Bounds on the magnetization curve of the spin-1/2 Heisenberg antiferromagnet on a modulated dice lattice, J = (1, 2/3, 1/2, 1)

Spins 1/2 sit on an infinite dice lattice with a periodic pattern of couplings. Its 2D cell has nine sites (A1 to A3, B1 to B3, C1, C2, D), and C2(−1,0) is C2 shifted by (−1,0) cells. Each cell's 18 bonds form four symmetry classes:
class 1, J₁ = 1: A1–B1, A2–B3, A3–B2 (making dimers)
class 2, J₂ = 2/3: A1–C1, A1–C2, A2–C1, A2–C2(−1,0), A3–C1, A3–C2(0,−1) (making a connected net)
class 3, J₃ = 1/2: A1–B2(0,1), A1–B3, A2–B1(−1,0), A2–B2, A3–B1, A3–B3(1,−1) (making hexagons)
class 4, J₄ = 1: A1–D(0,1), A2–D, A3–D(1,0) (making three-arm stars)
H = Σ J Sᵢ·Sⱼ − h Σ Sᶻᵢ counts each bond once, with ħ = 1. Bound the ground-state energy per site e at every h ≥ 0, and the field h* at which all spins become polarized.

Decimal bounds and ranges are rounded outwards (lower ends down, upper ends up). Gaps and the trial energy's size come from the rounded bounds.

Let c₁, c₂, c₃, c₄ be the mean of ⟨S·S⟩ over each class, and m that of ⟨Sᶻ⟩, which by site letter is m = (1/3)m(A) + (1/3)m(B) + (2/9)m(C) + (1/9)m(D). Then e = (1/3)c₁ + (4/9)c₂ + (1/3)c₃ + (1/3)c₄ − hm. A piece with total spin T has Tᶻ ≤ T, so any rising line under its levels, plotted against T, is an operator inequality in Tᶻ. Averaged over the piece's symmetry copies, it holds for these means in any state. S₁, S₂, … are a piece's spins as listed, and a sum of spins shares its letter with its quantum number.

The bond A1–B1 has levels −3/4, 1/4 at T = 0, 1, so c₁ ≥ max[−3/4, m(A) + m(B) − 3/4].
The bond A1–C1 likewise gives c₂ ≥ max[−3/4, m(A) + m(C) − 3/4].
The bond A1–B2(0,1) likewise gives c₃ ≥ max[−3/4, m(A) + m(B) − 3/4].
The bond A1–D(0,1) likewise gives c₄ ≥ max[−3/4, m(A) + m(D) − 3/4].
(a) On the six-arm star {A1, B1, B3, C1, C2, B2(0,1), D(0,1)}, K = S₂+…+S₇ and T = S₁+K give S₁·K = (1/2)T(T+1) − (1/2)K(K+1) − 3/8. Its lowest level for each T is −1, −3/2, −2, 3/2 at T = 1/2, 3/2, 5/2, 7/2, and Tᶻ averages to m(A) + 3m(B) + 2m(C) + m(D). So
  c₁ + 2c₂ + 2c₃ + c₄ ≥ max[−2, (7/2)m(A) + (21/2)m(B) + 7m(C) + (7/2)m(D) − 43/4].
(b) On the two-arm star {A1, B1, C1}, K = S₂+S₃ and T = S₁+K give S₁·K = (1/2)T(T+1) − (1/2)K(K+1) − 3/8. Its lowest level for each T is −1, 1/2 at T = 1/2, 3/2, and Tᶻ averages to m(A) + m(B) + m(C). So
  c₁ + c₂ ≥ max[−1, (3/2)m(A) + (3/2)m(B) + (3/2)m(C) − 7/4].
(c) On the three-arm star {D, A2, A1(0,−1), A3(−1,0)}, K = S₂+S₃+S₄ and T = S₁+K give S₁·K = (1/2)T(T+1) − (1/2)K(K+1) − 3/8. Its lowest level for each T is −3/4, −5/4, 3/4 at T = 0, 1, 2, and Tᶻ averages to 3m(A) + m(D). So
  3c₄ ≥ max[−5/4, 6m(A) + 2m(D) − 13/4].

Minimizing e under these, with c₁ ≤ 1/4, c₂ ≤ 1/4, c₃ ≤ 1/4, c₄ ≤ 1/4, |m(A)| ≤ 1/2, |m(B)| ≤ 1/2, |m(C)| ≤ 1/2 and |m(D)| ≤ 1/2, gives a broken line:
h | optimal c₁, c₂, c₃, c₄ | optimal m(A), m(B), m(C), m(D) | e ≥
0 to 1/2 | −3/4, −1/4, −1/6, −5/12 | −1/2, 1/2, 1/2, 1/2 | −5/9 − (1/6)h
1/2 to 3/4 | −5/12, −7/12, 0, −5/12 | −1/6, 1/2, 1/6, 1/2 | −29/54 − (11/54)h
3/4 to 1 | −5/12, −1/3, −1/4, −5/12 | −1/6, 1/2, 1/3, 1/2 | −55/108 − (13/54)h
1 to 2 | −1/3, −7/24, −1/3, −5/12 | −1/12, 1/2, 1/3, 5/12 | −53/108 − (7/27)h
2 to 7/2 | −11/108, −49/108, −31/108, −5/12 | −1/27, 1/2, 1/3, 10/27 | −457/972 − (131/486)h
7/2 to 139/38 | 7/108, −13/108, −13/108, −5/12 | 7/54, 1/2, 1/2, 11/54 | −205/972 − (167/486)h
above 139/38 | 1/4, 1/4, 1/4, 1/4 | 1/2, 1/2, 1/2, 1/2 | 13/36 − (1/2)h
As e is concave in h, and its slope is at least −1/2, only the corners need proof, each by a positive combination of the inequalities. For example:
  h = 0: e = (1/18)c₁ + (1/6)(c₁ + 2c₂ + 2c₃ + c₄) + (1/9)(c₁ + c₂) + (1/6)c₄ ≥ −1/24 − 1/3 − 1/9 − 5/72 = −5/9
  h = 1: e = (1/36)(−m(B)) + (1/18)(c₁ − m(A) − m(B)) + (1/12)(c₄ − m(A) − m(D)) + (10/63)(c₁ + 2c₂ + 2c₃ + c₄) + (1/252)(2c₁ + 4c₂ + 4c₃ + 2c₄ − 7m(A) − 21m(B) − 14m(C) − 7m(D)) + (1/18)(2c₁ + 2c₂ − 3m(A) − 3m(B) − 3m(C)) + (1/12)c₄ ≥ −1/72 − 1/24 − 1/16 − 20/63 − 43/504 − 7/36 − 5/144 = −3/4
  h = 139/38: e = (31/171)(−m(B)) + (4/57)(−m(C)) + (14/171)(c₂ − m(A) − m(C)) + (47/171)(c₃ − m(A) − m(B)) + (52/171)(c₄ − m(A) − m(D)) + (5/342)(2c₁ + 4c₂ + 4c₃ + 2c₄ − 7m(A) − 21m(B) − 14m(C) − 7m(D)) + (26/171)(2c₁ + 2c₂ − 3m(A) − 3m(B) − 3m(C)) ≥ −31/342 − 2/57 − 7/114 − 47/228 − 13/57 − 215/684 − 91/171 = −251/171

Trial states give upper bounds. In the cone state the spins have azimuth 0° at A1, 0° at A2, 0° at A3, 180° at B1, 180° at B2, 180° at B3, 180° at C1, 180° at C2, 180° at D in every cell, and one polar angle θ. So e ≤ −(13/36) sin²θ + (13/36) cos²θ − (1/2)h cos θ, which is least at cos θ = (9/26)h, up to 1.
State 1 has A1, A2 and A3 down and the rest up: c₁ = −1/4, c₂ = −1/4, c₃ = −1/4, c₄ = −1/4 and m = 1/6, so e ≤ −13/36 − (1/6)h.
State 2 has all spins up: c₁ = 1/4, c₂ = 1/4, c₃ = 1/4, c₄ = 1/4 and m = 1/2, so e ≤ 13/36 − (1/2)h.

The pieces are added one at a time below. Gaps are relative to 0.361, the size of the trial energy at h = 0. The last column is what the inequalities allow once e is at most the trial energy, before that is rounded.
h | e ≥ from bonds | with (a) | with (b) | with (c) | e ≤ | gap | m over its saturated value
0 | −1.084 | −0.639 | −0.612 | −0.556 | −0.361 (state 1) | 54% | ≤ 0.61
1 | −1.250 | −0.825 | −0.778 | −0.750 | −0.527 (state 1) | 62% | ≤ 0.71
2 | −1.417 | −1.084 | −1.028 | −1.010 | −0.707 (cone) | 84% | 0.15 to 0.92
3 | −1.584 | −1.362 | −1.294 | −1.279 | −1.138 (state 2) | 39% | 0.40 to 1.00

Above h = 139/38 the lower bound equals the polarized state's energy, so h* ≤ 139/38. The cone is lower than that state up to h = 26/9. Small tilts εu, with u = 7, 7, 7, −3, −3, −3, −3, −3, −6 on A1, A2, A3, B1, B2, B3, C1, C2, D, do better. As Σ(uᵢ − uⱼ)² is 300, 600, 600 and 507 by class, they change a cell's energy by ε²/2 times hΣSᵢuᵢ² − ΣJSᵢSⱼ(uᵢ − uⱼ)² = 114h − 1507/4, which is negative for h < 1507/456. So 3.304 ≤ h* ≤ 3.658.